A wire network of nine cells at flux 1/12 per square

· 1 · · · ·
2 1 3 4 5 6
7 7 8 5 5 9

Equal digits mark the unit squares of one cell, and thin wires follow the cells' outlines. With f = 1/12 flux quanta per square, bound the lowest eigenvalue λ of (−i d/ds − a)², where a is the vector potential along a wire and junctions are Kirchhoff. In a superconductor, λ sets the Little–Parks shift of Tc.

Bounds are rounded outwards (lower ones down, upper ones up). Percentages come from the printed bounds.

From the picture's lower left corner, the junctions are at A(1, 2), B(2, 2), C(3, 2), D(4, 2), E(5, 2), F(0, 1), G(1, 1), H(2, 1), I(3, 1), J(5, 1), K(6, 1), L(2, 0), M(3, 0), N(5, 0). A ring of length P whose flux is δ from an integer costs at least (2πδ/P)². Share out each wire's kinetic energy among rings:

cells enclosed | wires | P | flux | level | share | share×level ≥
1, 7 | AB AG BH FG FL HL | 10 | 1/3 | π²/225 | 1/2 | 0.0219
6, 9 | EJ EK JN KN | 6 | 1/6 | π²/324 | 1/2 | 0.0152
2, 7, 8 | AF AG FL GH HI IM LM | 10 | 1/3 | π²/225 | 1/4 | 0.0109
4, 5, 6 | CD CI DE EK IM JK JN MN | 10 | 5/12 | π²/144 | 1/4 | 0.0171
4, 5, 9 | CD CI DE EJ IM JK KN MN | 10 | 5/12 | π²/144 | 1/4 | 0.0171
5, 8, 9 | DE DI EJ HI HL JK KN LM MN | 12 | 5/12 | 25π²/5184 | 1/4 | 0.0118
1, 2, 3, 4 | AB AF BC CD DI FG GH HI | 12 | 5/12 | 25π²/5184 | 1/2 | 0.0237
2, 3, 7, 8 | AF AG BC BH CI FL GH IM LM | 12 | 5/12 | 25π²/5184 | 1/4 | 0.0118
3, 5, 6, 8 | BC BH CI DE DI EK HL JK JN LM MN | 14 | 1/2 | π²/196 | 1/4 | 0.0125

No wire's shares may exceed 1 in all, and each wire collects share×level from every ring through it. The phase θ is for later.

wire | cells beside it | ℓ | θ = 2πf∫x dy | share used | cost per probability
AB | 1 | 3 | −π/6 | 1 | 0.0219 + 0.0237 = 0.0456
AF | 2 | 2 | 0 | 1 | 0.0109 + 0.0237 + 0.0118 = 0.0464
AG | 1, 2 | 1 | −π/6 | 1 | 0.0219 + 0.0109 + 0.0118 = 0.0446
BC | 3 | 1 | 0 | 1 | 0.0237 + 0.0118 + 0.0125 = 0.0480
BH | 1, 3 | 1 | −π/3 | 1 | 0.0219 + 0.0118 + 0.0125 = 0.0462
CD | 4 | 1 | 0 | 1 | 0.0171 + 0.0171 + 0.0237 = 0.0579
CI | 3, 4 | 1 | −π/2 | 1 | 0.0171 + 0.0171 + 0.0118 + 0.0125 = 0.0585
DE | 5 | 1 | 0 | 1 | 0.0171 + 0.0171 + 0.0118 + 0.0125 = 0.0585
DI | 4, 5 | 2 | −2π/3 | 1 | 0.0118 + 0.0237 + 0.0125 = 0.0480
EJ | 5, 6 | 1 | −5π/6 | 1 | 0.0152 + 0.0171 + 0.0118 = 0.0441
EK | 6 | 2 | −π | 1 | 0.0152 + 0.0171 + 0.0125 = 0.0448
FG | 2, 7 | 1 | 0 | 1 | 0.0219 + 0.0237 = 0.0456
FL | 7 | 3 | 0 | 1 | 0.0219 + 0.0109 + 0.0118 = 0.0446
GH | 1, 7 | 1 | 0 | 1 | 0.0109 + 0.0237 + 0.0118 = 0.0464
HI | 3, 8 | 1 | 0 | 1 | 0.0109 + 0.0118 + 0.0237 = 0.0464
HL | 7, 8 | 1 | −π/3 | 1 | 0.0219 + 0.0118 + 0.0125 = 0.0462
IM | 5, 8 | 1 | −π/2 | 1 | 0.0109 + 0.0171 + 0.0171 + 0.0118 = 0.0569
JK | 6, 9 | 1 | 0 | 1 | 0.0171 + 0.0171 + 0.0118 + 0.0125 = 0.0585
JN | 5, 9 | 1 | −5π/6 | 1 | 0.0152 + 0.0171 + 0.0125 = 0.0448
KN | 9 | 2 | −π | 1 | 0.0152 + 0.0171 + 0.0118 = 0.0441
LM | 8 | 1 | 0 | 1 | 0.0109 + 0.0118 + 0.0118 + 0.0125 = 0.0470
MN | 5 | 2 | 0 | 1 | 0.0171 + 0.0171 + 0.0118 + 0.0125 = 0.0585

The cheapest wire bounds the whole, so λ ≥ 0.0441, set by EJ and KN. From above, London's trial state has constant modulus. If its phase winds (0, 0, 0, 0, 0, 0, 0, 0, 0) times around the cells, its loop currents 2πj obey Kirchhoff's equations, with lengths as resistances and winding − flux as the source:

6j₁ − j₂ − j₃ − j₇ = −1/6
−j₁ + 4j₂ − j₇ = −1/12
−j₁ + 4j₃ − j₄ − j₈ = −1/12
−j₃ + 4j₄ − 2j₅ = −1/12
−2j₄ + 8j₅ − j₆ − j₈ − j₉ = −1/4
−j₅ + 4j₆ − j₉ = −1/12
−j₁ − j₂ + 6j₇ − j₈ = −1/6
−j₃ − j₅ − j₇ + 4j₈ = −1/12
−j₅ − j₆ + 4j₉ = −1/12

Thus j ≈ (−0.057561, −0.049592, −0.071629, −0.074588, −0.071695, −0.051676, −0.057475, −0.071033, −0.051676), and Σj×(right side) ≈ 0.067946. Times 4π², over the total length 31, this gives λ ≤ 0.08653. The windings (0, 0, 0, 0, 1, 0, 0, 0, 0) give the next-lowest value, 0.1202.

Solving on each wire gives an exact count. The levels below k² number Σ⌊kℓ/π⌋ plus the negative pivots of the Hermitian matrix with diagonal Σ cot kℓ and off-diagonals −Σexp(iθ)/sin kℓ.

Here every kℓ is below π, so only the pivots count.

k | pivots, A to N | count
0.2879 | 5.77, 7.31, 8.43, 6.82, 6.48, 5.16, 3.80, 7.47, 5.50, 8.02, 3.35, 3.82, 0.645, 0.0088 | 0
0.288 | 5.77, 7.31, 8.43, 6.82, 6.47, 5.16, 3.80, 7.46, 5.49, 8.02, 3.35, 3.81, 0.638, −0.0016 | 1

The count gives 0.082886 ≤ λ ≤ 0.082944. The rings reach 53% of that upper bound, and London's exceeds it by 4.3%.

The three methods at this and other fields:

flux f | rings' bound, best shares | λ | London's bound | windings
1/16 | 0.0271 | 0.0476 to 0.0477 | 0.0487 | (0, 0, 0, 0, 0, 0, 0, 0, 0)
1/12 | 0.0466 | 0.082886 to 0.082944 | 0.0866 | (0, 0, 0, 0, 0, 0, 0, 0, 0)
1/8 | 0.0629 | 0.121 to 0.122 | 0.138 | (0, 0, 0, 0, 1, 0, 0, 0, 0)
3/16 | 0.0766 | 0.147 to 0.149 | 0.186 | (1, 0, 0, 0, 1, 0, 0, 0, 0)
1/4 | 0.0904 | 0.203 to 0.204 | 0.239 | (1, 0, 0, 0, 1, 0, 1, 0, 0)
3/8 | 0.0921 | 0.224 to 0.225 | 0.379 | (1, 0, 1, 0, 1, 0, 1, 0, 1)
1/2 | 0.122 | 0.250 to 0.251 | 0.407 | (1, 0, 0, 1, 1, 0, 1, 1, 1)